Stretching zero-point energy of N-ethylformamide

Consider the 7 bonds to hydrogen of N-ethylformamide (SMILES CCNC=O), with the dihedrals C–C–N–C near 110° and O–C–N–C near 0°, leaving out all other motion: 1 is C–H (1.105 Å, a = 1.97 Å⁻¹); 2 is C–H (1.099 Å, a = 1.93 Å⁻¹); 3 is C–H (1.103 Å, a = 1.94 Å⁻¹); 4 is C–H (1.102 Å, a = 1.93 Å⁻¹); 5 is C–H (1.101 Å, a = 1.93 Å⁻¹); 6 is N–H (1.014 Å, a = 2.14 Å⁻¹); 7 is C–H (1.119 Å, a = 1.98 Å⁻¹). With Δrᵢ a bond's extension and aᵢ its Morse parameter, let xᵢ = aᵢΔrᵢ ∈ ℝ, pᵢ = −i∂/∂xᵢ and yᵢ = 1 − exp(−xᵢ). Wilson's kinetic matrix and B3LYP/def2-SVP force constants, rounded and without couplings under 0.4%, give symmetric matrices g and f. In cm⁻¹, H = p·gp + y·fy, with

p·gp = 70.4p₁² + 67.5(p₂² + p₄² + p₅²) + 68.2p₃² + 82.1p₆² + 71.1p₇² − 3.2(p₁p₂ + p₃p₄) − 3.3(p₃p₅ + p₄p₅),
y·fy = 33100y₁² + 36300y₂² + 34900y₃² + 35700y₄² + 35800y₅² + 40000y₆² + 30400y₇² + 410y₁y₂ + 330(y₃y₄ + y₃y₅).

Bound its lowest eigenvalue E. All claims are about this model, not about experiment.

Bounds, including any figure marked "at least", are rounded outwards (lower ones down, upper ones up); within lower bounds, ε and d·η/2 are rounded up, and the bonds' energies down. The percentages below come from the printed numbers.

Uncoupled, each bond would be a Morse oscillator with energy √(gᵢᵢfᵢᵢ) − gᵢᵢ/4, in all 1508.9124 + 1548.4524 + 1525.7332 + 1535.4619 + 1537.6346 + 1791.6560 + 1452.4087 = 10900.2592. Since |2gᵢⱼpᵢpⱼ| ≤ ε(gᵢᵢpᵢ² + gⱼⱼpⱼ²) for ε = |gᵢⱼ|/√(gᵢᵢgⱼⱼ), and likewise for f, paying for the cross terms leaves the shares (0.976, 0.976, 0.951, 0.951, 0.95, 1, 1) of the gᵢᵢ and (0.994, 0.994, 0.99, 0.995, 0.995, 1, 1) of the fᵢᵢ. So E ≥ 1486.37 + 1525.31 + 1480.75 + 1493.98 + 1495.32 + 1791.65 + 1452.4 = 10725.78, and with one quantum in bond 7 the next level is at least 13523.95.

Completing a square with any vector field F(x) gives p·gp ≥ div F − F·g⁻¹F. Take F = N(y − η) for a matrix N with diagonal d, so that div F = Σdᵢ(1 − yᵢ), and put η = f⁻¹d/2. What remains is a quadratic form, and

E ≥ tr N − d·η/2 whenever f − Nᵀg⁻¹N ⪰ 0.

For N = diag(1512.9, 1551.8, 1512.3, 1518.1, 1519.7, 1812.1, 1470.1) that matrix has the pivots 570, 3.39, 1330, 1190, 4.84, 3.58, 3.46, and E ≥ 10897 − 120.32. The choice N = √(gf) makes the matrix vanish. Its trace is half the sum of the harmonic frequencies 2940.4, 3033.0, 3044.4, 3119.7, 3138.6, 3144.8, 3624.4, which before their rounding is at least 11022.6306. It has d = (1526.35, 1565.17, 1542.46, 1552.06, 1554.23, 1812.18, 1470.18) and η = (0.0229, 0.0214, 0.0219, 0.0216, 0.0216, 0.0227, 0.0242), whose unrounded values give d·η/2 ≤ 123.0314.

From above, take the product of exp(−bᵢ(1 − mᵢ)xᵢ + bᵢyᵢ), with b = (21.68, 23.19, 22.62, 23, 23.03, 22.07, 20.68) and means ⟨y⟩ = m = (0.0229, 0.0214, 0.0219, 0.0216, 0.0216, 0.0227, 0.0242). Its energy is 5388.77 (kinetic) + 5389.00 (variances) + 123.01 (m·fm). Ritz's method multiplies it by polynomials in y. Each distance below is to the best opposite bound, 10899.608152 or 10899.608154, relative to the anharmonic correction 123.0314.

method | bound | distance | time
N diagonal | ≥ 10776.68 | 99.9% | 40 ms
N on bonds that meet (15 entries) | ≥ 10899.5992 | 0.0073% | 30 ms
N full (49 entries) | ≥ 10899.5992 | 0.0073% | 10 ms
degree 0 (1 function) | ≤ 10900.8 | 0.97% | 50 ms
degree 2 (36 functions) | ≤ 10899.626 | 0.015% | 40 ms
degree 4 (330 functions) | ≤ 10899.608180 | 2.3×10⁻⁵% | 60 ms
degree 6 (1716 functions) | ≤ 10899.608154 | 1.6×10⁻⁶% | 500 ms

Temple's inequality, with the variance 0.001694 at degree 6 and the next level's bound 13523.95, gives E ≥ 10899.608152. That beats the full N. So 10899.608152 ≤ E ≤ 10899.608154 for N-ethylformamide, and the uncoupled value is too high by at least 0.65.

Forcing some entries of N to zero, and maximizing its trace again, shows what the 5 kinds of pair with the largest |NᵢⱼNⱼᵢ| are worth; the loss is the fall in the lower bound. Couplings are relative to the geometric mean of the diagonal, and the correlation of the y's is the Ritz state's.

pairs | bonds | in g | in f | correlation | loss
(4,5) | C–H, C–H | −0.024 | 0 | −0.012 | 37
(3,5) | C–H, C–H | −0.024 | 0.005 | −0.014 | 30
(3,4) | C–H, C–H | −0.024 | 0.005 | −0.014 | 29
(1,2) | C–H, C–H | −0.023 | 0.006 | −0.014 | 26
(1,3) | C–H, C–H | 0 | 0 | −1×10⁻¹¹ | <0.3

For other masses, recalculate the full N, and the Ritz value at degree 6 with b and m adapted to the new g. A deuteron on bond 1 makes g₁₁ = 37.97 and 10502.083 ≤ E ≤ 10502.094. A deuteron on bond 2 makes g₂₂ = 36.37 and 10490.880 ≤ E ≤ 10490.891. A deuteron on bond 3 makes g₃₃ = 36.75 and 10496.822 ≤ E ≤ 10496.833. A deuteron on bond 4 makes g₄₄ = 36.37 and 10494.210 ≤ E ≤ 10494.221. A deuteron on bond 5 makes g₅₅ = 36.37 and 10493.624 ≤ E ≤ 10493.635. A deuteron on bond 6 makes g₆₆ = 43.83 and 10421.070 ≤ E ≤ 10421.080. A deuteron on bond 7 makes g₇₇ = 38.34 and 10517.205 ≤ E ≤ 10517.215. In this model deuterium therefore prefers bond 6 (N–H), by at least 69 cm⁻¹.

Gaps and ratios use the printed bounds unless stated. Intermediate decimals and uncertified values are each rounded from full precision. The final lower bound is from Temple's inequality.